Quantum Max Cut on a graph with 13 vertices and 26 edges

On 13 qubits, hᵢⱼ = (1 − SWAPᵢⱼ)/2 projects on a singlet. Bound the top eigenvalue λ of Σ hᵢⱼ over the 26 edges 1–2, 2–3, 2–6, 2–8, 2–12, 2–13, 3–4, 3–6, 3–7, 3–12, 4–5, 4–11, 5–6, 5–9, 6–7, 6–8, 7–8, 7–12, 7–13, 8–9, 8–13, 9–10, 10–11, 10–13, 11–12, 12–13.

Bounds are rounded outwards (lower ones down, upper ones up). Percentages come from the printed bounds, and the share of λ that the matching achieves is rounded down.

Any state's score bounds λ from below. A maximum cut, {1,4,6,9,12,13} | {2,3,5,7,8,10,11}, misses 2–3, 2–8, 3–7, 7–8, 10–11, 12–13, and scores 20/2 as a product state. Singlets on the matching 1–2, 3–7, 4–11, 5–6, 9–10, 12–13 leave 1/4 on the other edges, and score 6 + 20/4 = 11.

From above, a star of d edges has Σh ≤ (d+1)/2, so the positive parts of 2⟨h⟩ − 1 form a fractional matching. Its dual, yᵢ + yⱼ ≥ 1 with y = 1 on {2} and 1/2 on {3…13} (0 elsewhere), gives λ ≤ (26 + 6.5)/2 = 16.25.

Squares of Hermitian operators are nonnegative, and expand by h² = h and {hᵢⱼ, hᵢₖ} = (hᵢⱼ + hᵢₖ − hⱼₖ)/2. Images are under the 10 symmetries generated by (5 11)(6 12)(8 13)(9 10) and (3 6 8 13 12)(4 5 9 10 11).
  (4 − 2h₁,₂ − (h₂,₃ + h₂,₆ + h₂,₈ + h₂,₁₂ + h₂,₁₃))² ≤ 16 − 7h₁,₂ − 4(h₂,₃ + h₂,₆ + h₂,₈ + h₂,₁₂ + h₂,₁₃) − 0.5(h₃,₆ + h₃,₁₂ + h₆,₈ + h₈,₁₃ + h₁₂,₁₃) (non-edges dropped), weight 121
  (10 − 3h₂,₃ − 4(h₃,₄ + h₃,₆ + h₃,₇ + h₃,₁₂))² = 100 − 27h₂,₃ − 34(h₃,₄ + h₃,₆ + h₃,₇ + h₃,₁₂) − 6(h₂,₄ + h₂,₆ + h₂,₇ + h₂,₁₂) − 8(h₄,₆ + h₄,₇ + h₄,₁₂ + h₆,₇ + h₆,₁₂ + h₇,₁₂), weight 11, 5 images
  (9 − 5h₃,₄ − 4(h₄,₅ + h₄,₁₁))² = 81 − 45h₃,₄ − 38(h₄,₅ + h₄,₁₁) − 10(h₃,₅ + h₃,₁₁) − 8h₅,₁₁, weight 12, 5 images
  (7 − 3(h₃,₇ + h₆,₇ + h₇,₈ + h₇,₁₂ + h₇,₁₃))² = 49 − 15(h₃,₇ + h₆,₇ + h₇,₈ + h₇,₁₂ + h₇,₁₃) − 4.5(h₃,₆ + h₃,₈ + h₃,₁₂ + h₃,₁₃ + h₆,₈ + h₆,₁₂ + h₆,₁₃ + h₈,₁₂ + h₈,₁₃ + h₁₂,₁₃), weight 24
The weighted sum is ≥ 0, with constant 121×16 + 5×11×100 + 5×12×81 + 24×49 = 13472. Dropping non-edges, each coefficient of −h should reach 913:
  1–2: 121×7 = 847, short by 66
  2–3, 2–6, 2–8, 2–12, 2–13: 121×4 + 11×27 + 2×11×6 = 913
  3–4, 5–6, 8–9, 10–13, 11–12: 11×34 + 12×45 = 914
  3–6, 3–12, 6–8, 8–13, 12–13: 121×0.5 + 2×11×34 + 24×4.5 = 916.5
  3–7, 6–7, 7–8, 7–12, 7–13: 11×34 + 2×11×8 + 24×15 = 910, short by 3 each
  4–5, 4–11, 5–9, 9–10, 10–11: 2×12×38 = 912, short by 1 each
Since h ≤ 1, λ ≤ (13472 + 86)/913 < 14.8500.

Diagonalization certifies 13.2607 ≤ λ ≤ 13.2608. Measured from the lower end, the stars are 23% off and these squares 12%. At level k of a hierarchy, a semidefinite program finds the best sum of squares of degree-k polynomials in Paulis or swaps:
  Pauli level 1 (16 moments): λ ≤ 18.7523, 41% off
  swap level 1 (267 moments): λ ≤ 13.8541, 4.5% off
  Pauli level 2 (267 moments, 0.2 s): λ ≤ 13.6746, 3.1% off

Uncertified ⟨h⟩ at swap level 1 (in brackets, the top eigenstate), for one edge of each symmetry class: 0.81 (0.92) on 1–2, 0.39 (0.32) on 2–3, 0.69 (0.75) on 3–4, 0.48 (0.53) on 3–6, 0.45 (0.35) on 3–7, 0.60 (0.53) on 4–5. The relaxation puts 24.326 on the 78 pairs within {1…13}, where a total spin ≥ 1/2 allows (13 − 1)(13 + 3)/8 = 24. That constraint alone gives 13.7621, closing 16% of the gap.

Total spin 13/2 scores 0. For each lower total spin S, the top eigenvalue, and its bound from swap level 1 with ⟨hS²⟩ = S(S+1)⟨h⟩ imposed:
  S = 11/2, irrep [12,1], dimension 13 − 1 = 12: x/2 ≈ 3.923, where x⁴ − 16x³ + 80x² − 134x + 65 = 0; bound 3.930
  S = 9/2, irrep [11,2], dimension 78 − 13 = 65: 6.738; bound 7.107
  S = 7/2, irrep [10,3], dimension 286 − 78 = 208: 9.226; bound 9.751
  S = 5/2, irrep [9,4], dimension 715 − 286 = 429: 11.188; bound 11.718
  S = 3/2, irrep [8,5], dimension 1287 − 715 = 572: 12.478; bound 13.047
  S = 1/2, irrep [7,6], dimension 1716 − 1287 = 429: 13.261; bound 13.762
Only S = 1/2 has a bound reaching λ.

By the printed squares alone, the matching achieves 11/14.8500 ≥ 74.0% of λ.